Sum-rule bounds on the π polarizability of 2-aminooxazole

2-Aminooxazole, C₃H₄N₂O, has the SMILES Nc1ncco1, whose order numbers its heavy atoms. It is held planar, with these (y, z) in Å: N1 (0.01, 1.96), C2 (0.09, 0.60), N3 (1.17, −0.13), C4 (0.66, −1.43), C5 (−0.69, −1.41), O6 (−1.08, −0.08), H on N1 (0.86, 2.50), H on N1 (−0.88, 2.42). The other hydrogens lie on the outer bisectors, with C–H = 1.09 Å. Ĥ is the Coulomb Hamiltonian of 8 π electrons (36 more are frozen) in 6 orbitals: π₁² π₂² π₃² π₄² of Hartree–Fock (RHF) in cc-pVDZ, and the 2 virtual π combinations closest to the STO-3G space. Its rounded integrals define a finite-basis problem, not the continuum one. Energies are in Eh, with totals counted from E(RHF) = −299.695 Eh. The Fock levels are π₁ −0.660 (50% on O6), π₂ −0.492 (55% on N1), π₃ −0.430 (36% on N3), π₄ −0.302 (37% on C5), π₅ 0.269 (36% on C2) and π₆ 0.345 (33% on C4). Percentages are uncertified weights of orbitals on atoms and, below, of vectors in excitations i → a of the RHF determinant (only the largest are listed).

ψ is the lowest of 105 ¹A′ states (in Cs). An excited state n, at ω above it, has strength s = |⟨n|Z|ψ⟩|², where Z sums the electrons' coordinates. Bound α_zz = 2Σs/ω, and likewise α_yy, in atomic units, from the sums m_k = Σsωᵏ, which are expectation values in ψ, and a sharp floor under ω. Bounds are rounded outwards. Widths are taken from the printed bounds; other table entries, intermediate steps and diagnostics use unrounded values.

Z takes ψ into 104 excited ¹A′ states, as 46% π₄ → π₅, 20% π₃ → π₅ and 13% π₂ → π₆. The lowest (54% π₄ → π₅) has ω ≥ Δ = 0.349. Both ψ and Δ come from an untimed diagonalization, and are then verified. The sums are m₀ = 3.07669, m₁ = 1.28634, m₂ = 0.567681 and m₃ = 0.270957. Putting every ω at Δ gives Unsöld's α_zz ≤ 2m₀/Δ = 6.1534/0.349 ≈ 17.7. The mean is a₁ = m₁/m₀ = 0.41809, so by convexity α_zz ≥ 6.1534/0.41809 ≈ 14.71. With the variance b₁² = m₂/m₀ − a₁² ≈ 0.00971, the worst case is a 2×2 matrix with elements a₁, b₁ and a* that has one level at Δ. That needs a* = 0.349 + 0.00971/(0.41809 − 0.349) ≈ 0.4895, so α_zz ≤ 6.1534/(0.41809 − 0.00971/0.4895) ≈ 15.46. From m₃ the true element is a₂ ≈ 0.7073, and 6.1534/(0.41809 − 0.00971/0.7073) ≈ 15.21 is a lower bound again. In general the sums through m_2k fix k Lanczos steps, and α_zz = 2m₀/(a₁ − b₁²/(a₂ − b₂²/…)). As the derivatives of 1/ω alternate in sign, this is too low when cut off after a_k (Gauss), and too high when closed by the a* that puts a pole at Δ (Radau):
k | a_k | b_k | a* | α_zz ≥ | ≤ | width/middle
1 | 0.4181 | 0.09853 | 0.4895 | 14.71 | 15.46 | 5.0%
2 | 0.7073 | 0.3604 | 0.9456 | 15.21 | 15.35 | 0.92%
3 | 1.154 | 0.3590 | 0.9673 | 15.315 | 15.332 | 0.11%
4 | 1.349 | 0.4484 | 0.8752 | 15.3265 | 15.3291 | 0.017%

The 4 steps take 0.2 ms. At k = 2, Gauss puts the rounded strengths 2.810 at 0.388 and 0.267 at 0.738, and Radau 1.841 at 0.349, 1.219 at 0.512 and 0.017 at 1.210. The uncertified spectrum's main lines are 1.16 at 0.350 (54% π₄ → π₅), 0.693 at 0.357 (30% π₃ → π₅) and 0.584 at 0.475 (46% π₃ → π₅). Radau's pole at Δ gives 69% of its bound, and the real level 43% of α_zz. The upper side has 12% of the unrounded slack. The oscillator strengths sum to 2m₁ = 2.57, against 8 active electrons.

Y takes ψ into 104 excited ¹A′ states, as 38% π₄ → π₆, 35% π₃ → π₅ and 9.2% π₄ → π₅. The lowest (54% π₄ → π₅) has ω ≥ Δ = 0.349. Here m₀ = 3.366, so α_yy ≤ 6.733/0.349 ≈ 19.3, and then:
k | a_k | b_k | a* | α_yy ≥ | ≤ | width/middle
1 | 0.5051 | 0.07146 | 0.3817 | 13.32 | 13.70 | 2.8%
2 | 0.8384 | 0.2749 | 0.5145 | 13.492 | 13.528 | 0.27%
3 | 1.095 | 0.4413 | 0.6845 | 13.5073 | 13.5132 | 0.044%

By each table's last row, the difference α_zz − α_yy lies in [1.8133, 1.8218], and its sign is settled at k = 1. At a frequency ν < 0.349, 2/ω becomes 1/(ω − ν) + 1/(ω + ν). At k = 4, the ν² coefficient of α_zz lies in [103.74, 104.04], and α_zz(ν) in:
ν | k = 1 | k = 2 | k = 4
0.1 | [15.6, 16.7] | [16.26, 16.48] | [16.4458, 16.4524]
0.21 | [19.6, 22.8] | [21.2, 22.3] | [22.122, 22.189]
0.31 | [32.6, 61.3] | [41.0, 57.6] | [52.8, 56.2]

Changing N1–C2 from 1.36 Å (moving its two sides rigidly), with new orbitals:
N1–C2 | Δ | m₀ | a₁ | b₁ | α_zz at k = 1 | at k = 4
1.20 Å | 0.354 | 3.211 | 0.4344 | 0.106 | [14.78, 15.61] | [15.4828, 15.4853]
1.50 Å | 0.341 | 2.869 | 0.4193 | 0.0989 | [13.68, 14.41] | [14.2430, 14.2463]
1.60 Å | 0.337 | 2.710 | 0.4246 | 0.0999 | [12.76, 13.47] | [13.2859, 13.2892]

So α_zz falls at each step from 1.20 Å to 1.60 Å.